The quadrupole polarizability of a harmonic well with a Lorentzian bump, in two dimensions

One particle moves in the 2D continuum with H = −½∇² + V and V = r²/2 + (8/3)/(r² + 1/3). The positive function ψ = (1 + 3r²) exp(−r²/2) solves Hψ = Eψ with E = 3, and so is the ground state. For W = r² cos 2φ, bound α = 2⟨Wψ|(H − E)⁻¹|Wψ⟩/⟨ψ|ψ⟩ from both sides, using only averages in ψ. Bounds are rounded outwards. Widths are taken from the printed bounds; other table entries, intermediate steps and diagnostics use unrounded values.

As an exception, percentages come from the printed numbers.

The density ψ² has ⟨r²⟩ = 67/25, ⟨r⁴⟩ = 254/25 and ⟨r⁶⟩ = 246/5. With u = rψ′/ψ, ⟨u²r²⟩ = 102/5, ⟨u²r⁴⟩ = 696/5 and ⟨u²r⁶⟩ = 5352/5, and by parts ⟨2urᵏ⟩ = −(k + 2)⟨rᵏ⟩. The angular factor Y = cos 2φ has mean square 1/2, and −r²∇²Y = 4Y.

For a trial response Fψ, the energy above E is ½⟨|∇F|²⟩, so Hylleraas's principle reads α ≥ ⟨4FW − |∇F|²⟩. With F = f(r)Y this is (1/2)⟨4fr² − f′² − 4f²/r²⟩. The best multiple of r² gives Kirkwood's α ≥ (1/2)×(508/25)²/(536/25) = 16129/1675 ≈ 9.629. Adding r⁴ gives the matrix [536/25, 3048/25; 3048/25, 984] and source v = (508/25, 492/5), so f = 26035r²/20288 − 1197r⁴/20288 and α ≥ (1/2)×(257029/12680) = 257029/25360 ≈ 10.135.

From above, take any flow J that carries the induced charge, −∇·(ψ²J) = 2ψ²W. Then ⟨4FW − |∇F|²⟩ = ⟨|J|² − |J − ∇F|²⟩, so α ≤ ⟨|J|²⟩ (Thomson's principle), with no need for a gap. For J = aY r̂ + br∇Y, any a(r) fixes 4b = 2r³ + ra′ + (1 + 2u)a, and α ≤ (1/2)⟨a² + 4b²⟩. A purely angular flow gives α ≤ (1/2)⟨r⁶⟩ = 123/5 = 24.6. For a = cr, the bound is (1/8)[984/5 − 2×(2032/25)c + Bc²], with B = 4×(102/5) − 8×(67/25) = 1504/25. At c = 127/94 it is α ≤ 12776/1175 ≈ 10.88. Two terms have B = [1504/25, 7824/25; 7824/25, 10584/5] and the source 4v, so a = 26515r/15952 − 477r³/7976 and α ≤ 424909/39880 ≈ 10.655.

With n terms on each side (powers 2, 4, 6, 8, … in f, and one lower in a):
n | ms | α ≥ | α ≤ | width/α
1 | 1 | 9.6 | 10.9 | 12%
2 | 5 | 10.13 | 10.66 | 5.1%
3 | 8 | 10.30 | 10.58 | 2.7%
4 | 15 | 10.38 | 10.54 | 1.5%
6 | 39 | 10.436 | 10.496 | 0.57%
8 | 76 | 10.453 | 10.482 | 0.28%
12 | 220 | 10.4625 | 10.4712 | 0.083%

Before rounding, the width is exactly ⟨|J − ∇F|²⟩. Kirkwood's value, 16129/1675, is 8.0% too low. Read backwards with the last row, Unsöld's α ≤ 2⟨W²⟩/Δ limits the gap Δ from E to this channel's spectrum to at most 0.9711.